Josephson array at offset charge 1/2 on the stacked triangular lattice: moment bootstrap

On the infinite stacked triangular lattice (triangular layers directly above one another), each site has a phase θ and an integer charge n = −i∂/∂θ. A site has 6 in-plane bonds and 2 interlayer bonds. With ν = n − 1/2 and θ_ij = θ_i − θ_j,
H = ½ Σ ν_i² − 0.02 Σ_in-plane cos θ_ij − 0.06 Σ_interlayer cos θ_ij.
Bound the ground-state energy per site, e.

Bounds and proved ranges are rounded outwards (lower ends down, upper ends up). Gaps come from the rounded bounds.

A first lower bound is an uncertainty relation. Let C + iS = 0.02 Σ_in-plane exp i(θ − θ_j) + 0.06 Σ_interlayer exp i(θ − θ_j) around a site, so that C² + S² ≤ 0.0576. For A = ν − i(0.9)S, A†A ≥ 0 reads ν² ≥ 0.9C − 0.81S². A site's energy is at least ½ν² − ½C ≥ 0.405C² − 0.05C − 0.023328, so e ≥ −0.025. Using instead ν² ≥ 1/4 and C ≤ 0.24 gives 0.005.

Trial states give the upper bounds 0.0913 from a mean-field product with ⟨n⟩ = 0.50 and |⟨exp iθ⟩| = 0.56; 0.0901 from a product of clusters of 4 sites.

The bootstrap works with the moments of a large periodic lattice's ground state, which stays a ground state when averaged over the space group, complex conjugation, the global phase and (θ, ν) → (−θ, −ν). Let 1 be a neighbour of site 0 across an in-plane bond and 2 be a neighbour across an interlayer bond, with a prime for another such neighbour, and average over the choices. Products are Weyl-ordered. Then
e = ½⟨ν²⟩ − 0.06⟨cos(θ₀ − θ₁)⟩ − 0.06⟨cos(θ₀ − θ₂)⟩.
Minimizing this under constraints that the ground state obeys gives a lower bound. For any operators O, the matrix ⟨O†O′⟩ is positive (positivity), and ⟨[H, O]⟩ = 0 (stationarity). As no O can lower the energy, the matrix G(O, O′) = ½⟨O†[H, O′] + O′†[H, O]⟩ is positive too (stability). For example,
⟨[H, ν₀ exp i(θ₀ − θ₁)]⟩ = −0.01 − 0.05⟨cos(θ₁ − θ₁′)⟩ − 0.06⟨cos(θ₁ − θ₂)⟩ − ⟨ν₀ν₁ cos(θ₀ − θ₁)⟩ + ⟨ν₀² cos(θ₀ − θ₁)⟩ + 0.01⟨cos(2θ₀ − 2θ₁)⟩ + 0.05⟨cos(2θ₀ − θ₁ − θ₁′)⟩ + 0.06⟨cos(2θ₀ − θ₁ − θ₂)⟩ = 0
⟨[H, ν₀ exp i(θ₀ − θ₂)]⟩ = −0.03 − 0.06⟨cos(θ₁ − θ₂)⟩ − 0.03⟨cos(θ₂ − θ₂′)⟩ − ⟨ν₀ν₂ cos(θ₀ − θ₂)⟩ + ⟨ν₀² cos(θ₀ − θ₂)⟩ + 0.03⟨cos(2θ₀ − 2θ₂)⟩ + 0.06⟨cos(2θ₀ − θ₁ − θ₂)⟩ + 0.03⟨cos(2θ₀ − θ₂ − θ₂′)⟩ = 0
G(ν, ν) = 0.06⟨cos(θ₀ − θ₁)⟩ + 0.06⟨cos(θ₀ − θ₂)⟩
G(exp(iθ), exp(iθ)) = 1/2
G(ν exp(iθ), ν exp(iθ)) = 1/8 + (3/2)⟨ν²⟩ + 0.06⟨cos(θ₀ − θ₁)⟩ + 0.06⟨cos(θ₀ − θ₂)⟩
G(exp(iθ), ν exp(iθ)) = 1/4 + ⟨ν²⟩

The first rung is positivity for the operators 1, ν₀, and ν_j and exp ±iθ_0j for the 8 neighbours j of site 0. Later rungs add stationarity and stability, which grow with the moments in use, and these groups of operators (not counting any that the first rung has):
phases (9 operators): exp iθ within one step
doubles (16 operators): exp 2iθ_ij on bonds at site 0
kicks (50 operators): exp iθ_i times 1, ν_i, ν_j or exp iθ_ij on the same bonds
currents (32 operators): ν_i exp ±iθ_ij there
integers: ⟨O†N(N − 1)O′⟩ is positive for phase factors O, as N = n₀ or n₀ + n_j is a whole number
Each dual certificate is checked in interval arithmetic. Its residual is controlled by a priori bounds from ⟨ν²⟩ ≤ 0.50, which holds because e is at most the energy of n = 0.

Each row keeps the earlier constraints. Where there was a choice, the first column shows the gap that each candidate would leave, and the best was taken. Gaps to 0.0901 are relative to the best trial state's gain over the state n = 0, which is 1/8 − 0.0901 = 0.0349.
gap if added | added | moments | largest matrix | e ≥ | gap | seconds (other candidates excluded)
– | first rung | 20 | 26 | −0.0139 | 298% | 0.02
phases 298%, doubles 283%, kicks 268%, currents 268%, integers 104%, stationarity 298%, stability 298% | integers | 136 | 26 | 0.0537 | 104% | 0.04
phases 104%, doubles 82%, kicks 36%, currents 42%, stationarity 104%, stability 104% | kicks | 162 | 50 | 0.0775 | 36% | 0.07
phases 36%, doubles 36%, currents 30%, stationarity 36%, stability 36% | currents | 167 | 58 | 0.0796 | 30% | 0.1
phases 30%, doubles 30%, stationarity 30%, stability 30% | doubles | 174 | 74 | 0.0798 | 30% | 0.1
phases 30%, stationarity 30%, stability 29% | stability | 480 | 74 | 0.0799 | 29% | 1
phases 29%, stationarity 26% | stationarity | 480 | 74 | 0.0810 | 26% | 2
– | phases | 480 | 74 | 0.0810 | 26% | 1
The last rung has 54 stationarity equations. Its gap is 267% without integers, 31% without currents, 30% without stability, 29% without stationarity, 27% without kicks, 27% without doubles and still 26% without phases.

Some optimal moments of the first and last rungs follow. They are uncertified, and quantities at an optimum use their unrounded values. Extremizing a moment on the last rung, with the energy held below the best trial state's, proves a range for it. A dash marks a first-rung moment that isn't in e.
moment | first rung | last rung | proved range
⟨ν²⟩ | 0.026 | 0.256 | 0.251 to 0.283
⟨cos(θ₀ − θ₁)⟩ | 0.20 | 0.37 | 0.16 to 0.42
⟨cos(θ₀ − θ₂)⟩ | 0.25 | 0.42 | 0.23 to 0.48
⟨ν₀ν₁⟩ | – | −0.02 | −0.10 to 0.12
⟨cos(2θ₀ − 2θ₁)⟩ | – | −0.01 | −0.07 to 0.08
At the last optimum, G(exp(iθ), ν exp(iθ))² ≤ G(exp(iθ), exp(iθ)) G(ν exp(iθ), ν exp(iθ)) reads 0.506² ≤ 0.500 × 0.556. In all, 0.0810 ≤ e ≤ 0.0901.

With integers, kicks, currents, doubles and stability added, at other Josephson couplings:
factor | e ≥ | trial state's e | ⟨ν²⟩
1/4 | 0.1144 | 0.1171 | 0.2499 to 0.2576
1/2 | 0.1033 | 0.1086 | 0.249 to 0.268
2 | 0.027 | 0.048 | 0.249 to 0.348
4 | −0.094 | −0.060 | 0.25 to 0.47